Magnetization steps of spins 3/2 on a centred wheel with 7 spokes

All 8 sites have spin s = 3/2. H = Σ J Sᵢ·Sⱼ over 14 bonds:
J = 1 on 1–2, 1–7, 1–8, 2–3, 2–8, 3–4, 3–8, 4–5, 4–8, 5–6, 5–8, 6–7, 6–8, 7–8
Bound the lowest energy E(S) of each total spin. With M the total Sᶻ, which M are provably the ground state's in H − hM?

Bounds on E(S) are rounded outwards (lower ones down, upper ones up). Gaps, steps and percentages come from the printed numbers.

The polarized state has E(12) = 14×2.25 = 31.5. A magnon Σ uᵢS⁻ᵢ lowers this by ε if εuᵢ = Σⱼ J sⱼ(uᵢ − uⱼ). Here Σⱼ J sⱼ is 4.5 on {1…7} and 10.5 on {8}, which leads to ε(ε − 12)(ε³ − 15ε² + (279/4)ε − 783/8)² = 0. The largest ε is 12. With each spin split into 2s spins 1/2, magnons are bosons whose hard cores and SᶻSᶻ repulsion (J > 0) only raise the energy, so E(12 − k) ≥ 31.5 − 12k, and ε is the saturation field. A mode with this ε has u = 1 on {1…7} and −7 on {8}.

For S = 9, split H − (763/82)M into solvable pieces and their symmetry images, whose minima add up to a lower bound. S(A) sums the spins on the sites A, and a ⊗ b → c gives the sizes of two spins and of their sum. M′ is a piece's own M:
  (67/82) S₁·S₂ − (201/82)M′ is least at 3/2 ⊗ 3/2 → 2: (67/82)×(−3/4) − (201/82)×2 = −1809/328; likewise S₁·S₇, S₂·S₃, S₃·S₄, S₄·S₅, S₅·S₆ and S₆·S₇
  (13/164) S₈·S(1,2,3,5) − (143/328)M′ is least at 3/2 ⊗ 6 → 9/2: (13/164)×(−21/2) − (143/328)×(9/2) = −1833/656 [14 images]
  (15/164) S(1,2,8)² − (75/164)M′ is least at spin 3/2: (15/164)×(15/4) − (75/164)×(3/2) = −225/656; likewise S(1,7,8)², S(2,3,8)², S(3,4,8)², S(4,5,8)², S(5,6,8)² and S(6,7,8)²
Bonds in several pieces get their full J: 67/82 + 15/82 = 1 on 1–2; 2×15/82 + 8×13/164 = 1 on 1–8 (and bonds equivalent by symmetry). The pieces' fields total 2×201/82 + 2×75/164 + 8×143/328 = 763/82 on 1…7; 7×75/164 + 14×143/328 = 763/82 on 8. Subtract the squares' s(s+1) terms, 4725/656. The sum is −7×1809/328 − 14×1833/656 − 7×225/656 − 4725/656 = −7161/82, so at M = S, E(S) ≥ −7161/82 + (763/82)S.

A moment bound minimizes ⟨H⟩ requiring only ⟨O†O⟩ ≥ 0 for spin polynomials O of a given degree (at degree 3, scalars and vectors on connected sites), and that S² acts as S(S+1) in the moments used. From degree 2 it also uses two facts about a sector's lowest state: ⟨[H, Sᵢ·Sⱼ×Sₖ]⟩ = 0, and ⟨[O, [H, O]]⟩ ≥ 0 for O = Σ c Sᵢ·Sⱼ. At S = 9 the sizes are 4 (<0.1 s), 44 (<0.1 s) and 227 (0.4 s) moments. Certified bounds on E(S), with the pieces retuned for each S:
S | multiplets | magnons ≥ | pieces ≥ | degree 1 ≥ | degree 2 ≥ | degree 3 ≥ | trial ≤
11 | 7 | 19.500 | 18.260 | −0.700 | 19.499 | 19.499 | 19.500
10 | 28 | 7.500 | 6.427 | −5.789 | 8.499 | 8.499 | 8.501
9 | 84 | −4.500 | −3.586 | −10.335 | −1.501 | −1.501 | −1.499
8 | 202 | −16.500 | −9.500 | −14.337 | −6.033 | −5.803 | −5.702
7 | 406 | −28.500 | −14.167 | −17.795 | −10.012 | −9.776 | −9.494
6 | 700 | −40.500 | −18.750 | −20.710 | −13.434 | −13.129 | −12.767
5 | 1044 | −52.500 | −22.400 | −23.081 | −16.296 | −15.934 | −15.524
4 | 1351 | −64.500 | −25.200 | −24.908 | −18.593 | −18.184 | −17.754
3 | 1505 | −76.500 | −28.000 | −26.189 | −20.316 | −19.877 | −19.453
2 | 1400 | −88.500 | −28.875 | −26.920 | −21.458 | −21.011 | −20.647
1 | 1000 | −100.500 | −28.875 | −27.091 | −22.015 | −21.585 | −21.249
0 | 364 | −112.500 | −28.875 | −26.383 | −21.916 | −21.571 | −21.349

Relative to the spectrum's width, about 31.5 + 21.349 = 52.849, the worst gaps to the trial energies are 172% for magnons (at S = 0), 16% for pieces (at S = 3), 38% for degree 1 (at S = 11), 1.6% for degree 2 (at S = 3) and 0.81% for degree 3 (at S = 4).

M = S is lowest wherever its trial energy − hS is below the lower bound − hS′ of every other spin S′. That proves these steps below saturation:
  M = 7 between h = −9.494 + 13.129 = 3.635 and −5.803 + 9.494 = 3.691
  M = 8 between h = −5.702 + 9.776 = 4.074 and −1.501 + 5.702 = 4.201
  M = 9 between h = −1.499 + 5.803 = 4.304 and 8.499 + 1.499 = 9.998
  M = 10 between h = 8.501 + 1.501 = 10.002 and 19.5 − 8.501 = 10.999
  M = 11 between h = 19.5 − 8.499 = 11.001 and 31.5 − 19.5 = 12
The widest of these, at 3/4 of the full M, spans 47% of the saturation field. The table leaves M = 0, 1, 2, 3, 4, 5 and 6 undecided.